Building Bazley's bound for ¹A₁, ³B₂ and ¹B₂ in He₂H³⁺ (isosceles triangle with apex angle 75°, R = 1.25 bohr)

Two electrons move in the continuum around fixed nuclei: He(1) and He(2) are each a distance R from H, at an angle of 75°, where R = 1.25. In atomic units Ĥ = h₁ + h₂ + 1/r₁₂, with h = −∇²/2 − 2/r_He(1) − 1/r_H − 2/r_He(2). Energies omit the nuclear repulsion, 2·2/1.25 + 4/1.522 ≈ 5.828. The point group is C2v, with He(1) at (0, 0.76, −0.20), H at (0, 0, 0.79) and He(2) at (0, −0.76, −0.20). In each of the sectors ¹A₁ (totally symmetric), ³B₂ (transforming like y) and ¹B₂, the levels are E₀ ≤ E₁ ≤ …, with each multiplet counted once. Which configurations carry the lower bound on E₀?

Bounds are rounded outwards (lower ones down, upper ones up). Gaps and percentages come from the printed numbers.

The states of h below −0.63 are counted by the eigenvalues above 1 of its Birman–Schwinger kernel. Expanding that in 1950 Sturmians, with a bound on the rest, shows that eigenvalue number 30 is at most 0.954, so there are only 29: 12×a₁ + 7×b₂ + 7×b₁ + 3×a₂. Gaussian orbitals |i⟩ approximate those, and 3×a₁ + 2×b₂ + a₂ + 2×b₁ more, marked °, allow for correlation. Bounds on their residuals prove h ≥ Σ eᵢ|i⟩⟨i| − 0.63(1 − P), where P projects on all 37. These are the main ones used below, with their radius about the centre of charge, their mean inverse distance from each kind of centre (which shows where they sit) and their e:

orbital | √⟨r²⟩ | ⟨1/r_He(1)⟩ | ⟨1/r_H⟩ | e
1a₁ | 0.942 | 1.35 | 1.00 | −4.537
1b₂ | 1.14 | 1.46 | 0.77 | −3.560
2a₁ | 1.39 | 0.80 | 1.30 | −2.568
1b₁ | 1.59 | 0.71 | 0.69 | −2.181
3a₁ | 2.3 | 0.58 | 0.54 | −1.765
4a₁ | 1.9 | 0.73 | 0.59 | −1.611
3b₂ | 2.6 | 0.53 | 0.43 | −1.371
7a₁ | 4.2 | 0.33 | 0.32 | −0.935
8a₁ | 4.0 | 0.37 | 0.32 | −0.867
7b₂ | 4.9 | 0.29 | 0.25 | −0.763
13a₁° | 2.7 | 0.80 | 0.66 | −0.442
14a₁° | 2.5 | 1.17 | 0.68 | −0.313
9b₂° | 2.6 | 1.16 | 0.59 | −0.136

Without repulsion a configuration has its bare energy, the sum of its e. A state with an electron outside P is only known to lie above −4.537 − 0.63 = −5.167, a ceiling on every bound from these orbitals. Bazley's projection restores part of the repulsion: by Cauchy–Schwarz, 1/r₁₂ is at least the operator that is (Q r₁₂ Q)⁻¹ on a set Q of configurations and 0 elsewhere, so that replacement lowers every level. A bound is set either by an eigenvalue of the matrix inside Q or by something left outside. Q starts from the lowest configuration. Each later step adds the lowest one outside if that holds the bound down, and otherwise the one that gains most at that step. The first few give a certificate: with their bare energies D on a diagonal and a rounded matrix M ≥ Q r₁₂ Q, completing squares in D + M⁻¹ − x leaves as many negative ones as there are eigenvalues below x. That is done with the exact M⁻¹ and shown rounded, without terms under 0.0005, and rounding M and x can leave it a little below the table's row for the same configurations. The conclusions use each table's last row, and not these short certificates.

¹A₁ has 15·16/2 (a₁⊗a₁) + 9·10/2 (b₂⊗b₂) + 9·10/2 (b₁⊗b₁) + 4·5/2 (a₂⊗a₂) = 220 configurations. From above, 256 correlated Gaussians give −8.0934, which leaves 0.9806 to recover from bare (1a₁)².

added to Q | its bare energy | bound set by | E₀ ≥ | recovered
(1a₁)² | −4.537 − 4.537 = −9.074 | Q's matrix | −8.250 | 84.0%
(1b₂)² | −3.560 − 3.560 = −7.120 | Q's matrix | −8.217 | 87.4%
1a₁ 3a₁ | −4.537 − 1.765 = −6.302 | Q's matrix | −8.197 | 89.4%
1a₁ 13a₁° | −4.537 − 0.442 = −4.979 | Q's matrix | −8.188 | 90.4%
1a₁ 7a₁ | −4.537 − 0.935 = −5.472 | Q's matrix | −8.176 | 91.6%
(2a₁)² | −2.568 − 2.568 = −5.136 | Q's matrix | −8.170 | 92.2%
(1b₁)² | −2.181 − 2.181 = −4.362 | Q's matrix | −8.168 | 92.4%
all 220 |  | Q's matrix | −8.135 | 95.8%

For the first three, with x = −8.199:

rows of M | rows of M⁻¹, to four decimals | diagonal of D + M⁻¹ − x
1.214  −0.329  −0.294 | 0.9023  0.1962  0.1048 | 0.0273
−0.329  1.433  0.150 | 0.1962  0.7454  −0.0240 | 1.8244
−0.294  0.150  2.251 | 0.1048  −0.0240  0.4595 | 2.3565

The quadratic form is about 2.357(v₃ + 0.044v₁ − 0.010v₂)² + 1.824(v₂ + 0.108v₁)² + 0.0013v₁². Outside Q nothing is below 1a₁ 2a₁ at −7.105, so E₀ ≥ −8.199, against the table's −8.197.

³B₂ has 15·9 (a₁⊗b₂) + 9·4 (b₁⊗a₂) = 171 configurations. From above, 256 correlated Gaussians give −7.4371, which leaves 0.6599 to recover from bare 1a₁ 1b₂.

added to Q | its bare energy | bound set by | E₀ ≥ | recovered
1a₁ 1b₂ | −4.537 − 3.560 = −8.097 | Q's matrix | −7.499 | 90.6%
1b₂ 3a₁ | −3.560 − 1.765 = −5.325 | Q's matrix | −7.488 | 92.3%
1b₂ 4a₁ | −3.560 − 1.611 = −5.171 | Q's matrix | −7.483 | 93.0%
1b₂ 13a₁° | −3.560 − 0.442 = −4.002 | Q's matrix | −7.477 | 94.0%
1b₂ 7a₁ | −3.560 − 0.935 = −4.495 | Q's matrix | −7.472 | 94.7%
1a₁ 3b₂ | −4.537 − 1.371 = −5.908 | Q's matrix | −7.469 | 95.2%
1a₁ 9b₂° | −4.537 − 0.136 = −4.673 | Q's matrix | −7.467 | 95.5%
all 171 |  | Q's matrix | −7.449 | 98.2%

For the first three, with x = −7.484:

rows of M | rows of M⁻¹, to four decimals | diagonal of D + M⁻¹ − x
1.672  −0.291  −0.199 | 0.6178  0.0745  0.0565 | 0.0048
−0.291  2.399  0.018 | 0.0745  0.4259  0.0033 | 2.5849
−0.199  0.018  2.154 | 0.0565  0.0033  0.4694 | 2.7824

The quadratic form is about 2.782(v₃ + 0.020v₁ + 0.001v₂)² + 2.585(v₂ + 0.029v₁)² + 0.0015v₁². Outside Q nothing is below 1b₂ 2a₁ at −6.128, so E₀ ≥ −7.484, against the table's −7.483.

¹B₂ has 15·9 (a₁⊗b₂) + 9·4 (b₁⊗a₂) = 171 configurations. From above, 256 correlated Gaussians give −6.8910, which leaves 1.2060 to recover from bare 1a₁ 1b₂.

added to Q | its bare energy | bound set by | E₀ ≥ | recovered
1a₁ 1b₂ | −4.537 − 3.560 = −8.097 | Q's matrix | −7.109 | 81.9%
1b₂ 4a₁ | −3.560 − 1.611 = −5.171 | Q's matrix | −7.095 | 83.1%
1a₁ 3b₂ | −4.537 − 1.371 = −5.908 | Q's matrix | −7.082 | 84.2%
1a₁ 9b₂° | −4.537 − 0.136 = −4.673 | Q's matrix | −7.069 | 85.2%
1b₂ 14a₁° | −3.560 − 0.313 = −3.873 | Q's matrix | −7.060 | 86.0%
1a₁ 7b₂ | −4.537 − 0.763 = −5.300 | Q's matrix | −7.050 | 86.8%
1b₂ 8a₁ | −3.560 − 0.867 = −4.427 | Q's matrix | −7.041 | 87.6%
all 171 |  | Q's matrix | −6.977 | 92.9%

For the first three, with x = −7.084:

rows of M | rows of M⁻¹, to four decimals | diagonal of D + M⁻¹ − x
1.013  −0.188  −0.210 | 1.0223  0.0986  0.0811 | 0.0093
−0.188  1.907  0.052 | 0.0986  0.5342  −0.0027 | 2.4472
−0.210  0.052  2.585 | 0.0811  −0.0027  0.3935 | 1.5695

The quadratic form is about 2.447(v₂ + 0.040v₁ − 0.001v₃)² + 1.569(v₃ + 0.052v₁)² + 0.0011v₁². Outside Q nothing is below 1b₂ 2a₁ at −6.128, so E₀ ≥ −7.084, against the table's −7.082.

Taking out of the full Q every configuration with an orbital of one symmetry lowers the bounds by:

orbitals | ¹A₁ | ³B₂ | ¹B₂
a₁ | 0.939 (to bare (1a₁)²) | 0.648 (to bare 1a₁ 1b₂) | 1.120 (to bare 1a₁ 1b₂)
b₂ | 0.044 | 0.648 (to bare 1a₁ 1b₂) | 1.120 (to bare 1a₁ 1b₂)
b₁ | 0.011 | 0.002 | 0.012
a₂ | 0.002 | 0.002 | 0.012

The full bounds took 28 s. In the vector that attains each (uncertified), the slack comes from the projected repulsion and from replacing h by e. Those two parts reach from the unrounded bound up to that vector's own true energy, and so need not add up to the gap to the Gaussians' upper bound. That gap is also given relative to the ionization energy (the ion's ground energy, from a separate trial function, less this level's upper bound: −4.536 + 8.093 = 3.557 for ¹A₁, −4.536 + 7.437 = 2.901 for ³B₂, −4.536 + 6.891 = 2.355 for ¹B₂).

sector | leading weights | true − projected repulsion | ⟨h₁ + h₂⟩ − bare | gap
¹A₁ | (1a₁)² 0.974, (1b₂)² 0.017, 1a₁ 3a₁ 0.0046 | 0.9242 − 0.8785 = 0.0457 | 0.0038 | 0.0416 (1.2%)
³B₂ | 1a₁ 1b₂ 0.995, 1b₂ 3a₁ 0.0013 | 0.6437 − 0.6355 = 0.0082 | 0.0038 | 0.0119 (0.41%)
¹B₂ | 1a₁ 1b₂ 0.974, 1a₁ 3b₂ 0.0069 | 1.1464 − 1.0515 = 0.0949 | 0.0085 | 0.0860 (3.7%)